Magnetization curves of an Ising model on the lattice of A15 chains, with J₁, J₂, J₃, J₄ and J₄′

The infinite lattice of A15 chains has sites (0,2,−1), (2,−1,0), (2,1,0), (0,2,1), (−1,0,2), (1,0,2), repeated with periods (4,0,0), (0,4,0) and (0,0,4), with metric R² = x² + y² + z². Each site has a spin σ = ±1, and H = Σ J σᵢσⱼ, counting each pair once, with couplings labelled by symmetry class.

class | R² | example | pairs per site
1 | 4 | (2,−1,0) to (2,1,0) | 1
2 | 6 | (2,1,0) to (0,2,1) | 4
3 | 14 | (−2,1,0) to (1,0,2) | 8
4 | 16 | (−2,1,0) to (2,1,0), no site at its midpoint | 2
4′ | 16 | (2,−3,0) to (2,1,0), a site at its midpoint | 1

Bound the least energy per site E₀ at each magnetization M from 0 to 1, for (J₁, J₂, J₃, J₄, J₄′) = (6, −3, 1, 3, −3), (5, 1, 1, 1, −1) and (6, 4, 4, 2, −5).

With spatial averages M = ⟨σ⟩ and C = ⟨σᵢσⱼ⟩, the energy per site is E = J₁C₁ + 4J₂C₂ + 8J₃C₃ + 2J₄C₄ + J₄′C₄′. An inequality that holds in every state of a small cluster can be averaged over all the cluster's symmetry images. That makes it a linear constraint on these moments in any configuration, periodic or not. Below, a, b, c, … are the values on a cluster's sites, in order, and brackets give the classes of their pairs. Coexisting domains of two structures attain the chord between their points (M, E). Kanamori's method proves a chord to be E₀ by writing E minus the chord as a sum of nonnegative terms.

For (6, −3, 1, 3, −3), E = 6C₁ − 12C₂ + 8C₃ + 6C₄ − 3C₄′. A search of periodic cells suggests these structures, with moments (M, C₁, C₂, C₃, C₄, C₄′):
I: σ = −1 only at (−1,0,−2), (3,0,−2), (0,−2,−1), (−2,−1,0), (2,1,0), (−2,3,0), (2,5,0), (0,2,1), (1,0,2), (5,0,2), (0,−2,3), (0,2,5), with periods (4,4,4), (4,−4,4), (−4,4,4) (24-site cell); (0, −1, 0, 0, −1, 1); E = −15
II: σ = −1 only at (3,0,−2), (2,1,0), (−2,3,0), (0,2,1), (1,0,2), (0,−2,3), with periods (4,4,4), (4,−4,4), (−4,4,4) (24-site cell); (1/2, 0, 1/2, 0, 0, 0); E = −6
III: σ = +1 everywhere; (1, 1, 1, 1, 1, 1); E = 5

On the pair a (−2,1,0), b (2,1,0) [in class 4], L₁ = ⟨(1−a)(1−b)⟩ = 1 − 2M + C₄ ≥ 0.
On (2,−1,0), (2,1,0) [in class 1], L₂ = ⟨(1−a)(1−b)⟩ = 1 − 2M + C₁ ≥ 0.
On the triangle a (−2,1,0), b (2,1,0), c (0,2,1) [ac, bc in class 2; ab in 4], ⟨(a+b−c)²⟩ = 3 − 4C₂ + 2C₄ ≥ 1, as the sum is odd, so L₃ = 1 − 2C₂ + C₄ ≥ 0.
On the tetrahedron a (1,0,−2), b (−2,−1,0), c (−2,1,0), d (1,0,2) [bc in 1; ab, ac, bd, cd in 3; ad in 4], ⟨(a+b+c+d−1)²⟩ = 5 − 8M + 2C₁ + 8C₃ + 2C₄ ≥ 1, so L₄ = 2 − 4M + C₁ + 4C₃ + C₄ ≥ 0.
On the tetrahedron a (2,−1,0), b (2,1,0), c (−1,0,2), d (3,0,2) [ab in 1; ad, bd in 2; ac, bc in 3; cd in 4′], ⟨(a+b+c−d−1)²⟩ = 5 − 4M + 2C₁ − 4C₂ + 4C₃ − 2C₄′ ≥ 1, so L₅ = 2 − 2M + C₁ − 2C₂ + 2C₃ − C₄′ ≥ 0.
Chord I–II is exact, as E − (18M − 15) = (5/2)L₁ + (5/2)L₂ + 3L₃ + (1/2)L₄ + 3L₅ ≥ 0.
On (2,−3,0), (2,1,0) [in class 4′], L₆ = ⟨(1−a)(1−b)⟩ = 1 − 2M + C₄′ ≥ 0.
Chord II–III is exact, as E − (22M − 17) = 4L₁ + 2L₂ + 2L₃ + 4L₅ + L₆ ≥ 0.

So in a field, with energy E − hM, M = 0 for 0 < h < 18, M = 1/2 for 18 < h < 22 and M = 1 for h > 22. A linear program at fixed M also bounds E₀, starting from the range that the one-site moment leaves each term alone (Fréchet's inequalities). The table gives its bound at the M of I and II as larger clusters are admitted, and the worst gap there, relative to the 15 by which I beats a random arrangement with the same M, which has E = 0.

M | 0 | 1/2 | gap
each term alone (Fréchet) | −35 | −15 | 133%
plus L on ≤ 3 sites | −23 | −9 | 53%
plus L on ≤ 4 sites | −15 | −6 | 0

For (5, 1, 1, 1, −1), E = 5C₁ + 4C₂ + 8C₃ + 2C₄ − C₄′. The candidates are:
I: M = 0, E = −8
IV: σ = −1 only at (0,−2,−1), (−2,−1,0), (2,1,0), (−2,3,0), (2,5,0), (0,2,1), (0,−2,3), (0,2,5), with periods (4,4,4), (4,−4,4), (−4,4,4) (24-site cell); (1/3, −1/3, 0, 0, −1/3, 1); E = −10/3
V: σ = −1 only where 2x + y + z ≡ 0 mod 8 (12-site cell); (2/3, 1/3, 1/3, 1/3, 1/3, 1); E = 16/3
III: M = 1, E = 18

On the tetrahedron a (2,−1,0), b (2,1,0), c (−1,0,2), d (1,0,2) [ab, cd in 1; ad, bd in 2; ac, bc in 3], ⟨(a+b+c+d−1)²⟩ = 5 − 8M + 4C₁ + 4C₂ + 4C₃ ≥ 1, so L₇ = 1 − 2M + C₁ + C₂ + C₃ ≥ 0.
Chord I–IV is exact, as E − (14M − 8) = L₁ + L₄ + 4L₇ + (1 − C₄′) ≥ 0.
On a (1,0,−2), b (0,2,−1), c (−2,−1,0), d (−2,1,0), e (0,2,1), f (1,0,2) [be, cd in 1; ab, bd, de, ef in 2; ac, ad, ae, bc, bf, ce, cf, df in 3; af in 4], ⟨(a+b+c+d+e+f−3)²⟩ = 15 − 36M + 4C₁ + 8C₂ + 16C₃ + 2C₄ ≥ 1, so L₈ = 7 − 18M + 2C₁ + 4C₂ + 8C₃ + C₄ ≥ 0.
Chord IV–V is exact, as E − (26M − 12) = L₁ + 3L₂ + L₈ + (1 − C₄′) ≥ 0.
On (−2,1,0), (1,0,2) [in class 3], L₉ = ⟨(1−a)(1−b)⟩ = 1 − 2M + C₃ ≥ 0.
On (2,1,0), (0,2,1) [in class 2], L₁₀ = ⟨(1−a)(1−b)⟩ = 1 − 2M + C₂ ≥ 0.
Chord V–III is exact, as E − (38M − 20) = 2L₁ + 5L₂ + 8L₉ + 4L₁₀ + (1 − C₄′) ≥ 0.
So M = 0 for 0 < h < 14, M = 1/3 for 14 < h < 26, M = 2/3 for 26 < h < 38 and M = 1 for h > 38. At M = 0 the linear program's bound, with Fréchet's inequalities always kept, drops from −8 to −48/5 without L₄ and −12 without L₇. No other single L matters there.

For (6, 4, 4, 2, −5), E = 6C₁ + 16C₂ + 32C₃ + 4C₄ − 5C₄′. The candidates are:
VI: σ = −1 only at (3,0,−2), (0,2,−1), (0,−2,1), (0,2,1), (1,0,2), (0,2,3), with periods (4,0,0), (0,4,4), (0,4,−4) (12-site cell); (0, 1/3, −1/3, −1/3, 1/3, 1); E = −53/3
VII: σ = −1 only where y ≡ 1 mod 2 (6-site cell); (1/3, 1, −1/3, −1/3, 1, 1); E = −11
V: M = 2/3, E = 43/3
III: M = 1, E = 53

On (2,−1,0), (2,3,0), (0,2,1) [bc in 2; ac in 3; ab in 4′], (a−b+c)² ≥ 1 gives L₁₁ = 1 − C₂ + C₃ − C₄′ ≥ 0.
On (0,2,−1), (−2,−1,0), (1,0,2) [all pairs in class 3], (a+b+c)² ≥ 1 gives L₁₂ = 1 + 3C₃ ≥ 0.
On a (1,0,−2), b (−2,1,0), c (2,1,0), d (0,−2,1), e (0,2,1), f (1,0,2) [ac, be, ce, cf, df, ef in 2; ab, ad, ae, bd, bf, cd in 3; af, bc, de in 4], ⟨(a+b+c+d+e+f−1)²⟩ = 7 − 12M + 12C₂ + 12C₃ + 6C₄ ≥ 1, so L₁₃ = 1 − 2M + 2C₂ + 2C₃ + C₄ ≥ 0.
On a (0,2,−1), b (2,−1,0), c (2,1,0), d (0,2,1), e (−1,0,2), f (1,0,2) [ad, bc, ef in 1; ac, bf, cd, cf, de, df in 2; ab, ae, af, bd, be, ce in 3], ⟨(a+b+c+d+e+f−1)²⟩ = 7 − 12M + 6C₁ + 12C₂ + 12C₃ ≥ 1, so L₁₄ = 1 − 2M + C₁ + 2C₂ + 2C₃ ≥ 0.
Chord VI–VII is exact, as E − (20M − 53/3) = 4L₁₁ + (8/3)L₁₂ + 4L₁₃ + 6L₁₄ + (1 − C₄′) ≥ 0.
On a (1,0,−2), b (−2,−1,0), c (−2,1,0), d (0,−2,1), e (0,2,1), f (1,0,2) [bc in 1; bd, ce, df, ef in 2; ab, ac, ad, ae, be, bf, cd, cf in 3; af, de in 4], ⟨(a+b+c+d+e+f−3)²⟩ = 15 − 36M + 2C₁ + 8C₂ + 16C₃ + 4C₄ ≥ 1, so L₁₅ = 7 − 18M + C₁ + 4C₂ + 8C₃ + 2C₄ ≥ 0.
Chord VII–V is exact, as E − (76M − 109/3) = (8/3)L₈ + (16/3)L₉ + (8/3)L₁₀ + (2/3)L₁₅ + 5(1 − C₄′) ≥ 0.
Chord V–III is exact, as E − (116M − 63) = 4L₁ + 6L₂ + 32L₉ + 16L₁₀ + 5(1 − C₄′) ≥ 0.
So M = 0 for 0 < h < 20, M = 1/3 for 20 < h < 76, M = 2/3 for 76 < h < 116 and M = 1 for h > 116. At M = 0 the linear program's bound drops from −53/3 to −19 without L₁₁, −22 without L₁₂, −73/3 without L₁₃ and −67/3 without L₁₄. No other single L matters there.

The searches whose results were kept took 0.07 s, with candidate clusters and inequalities already listed.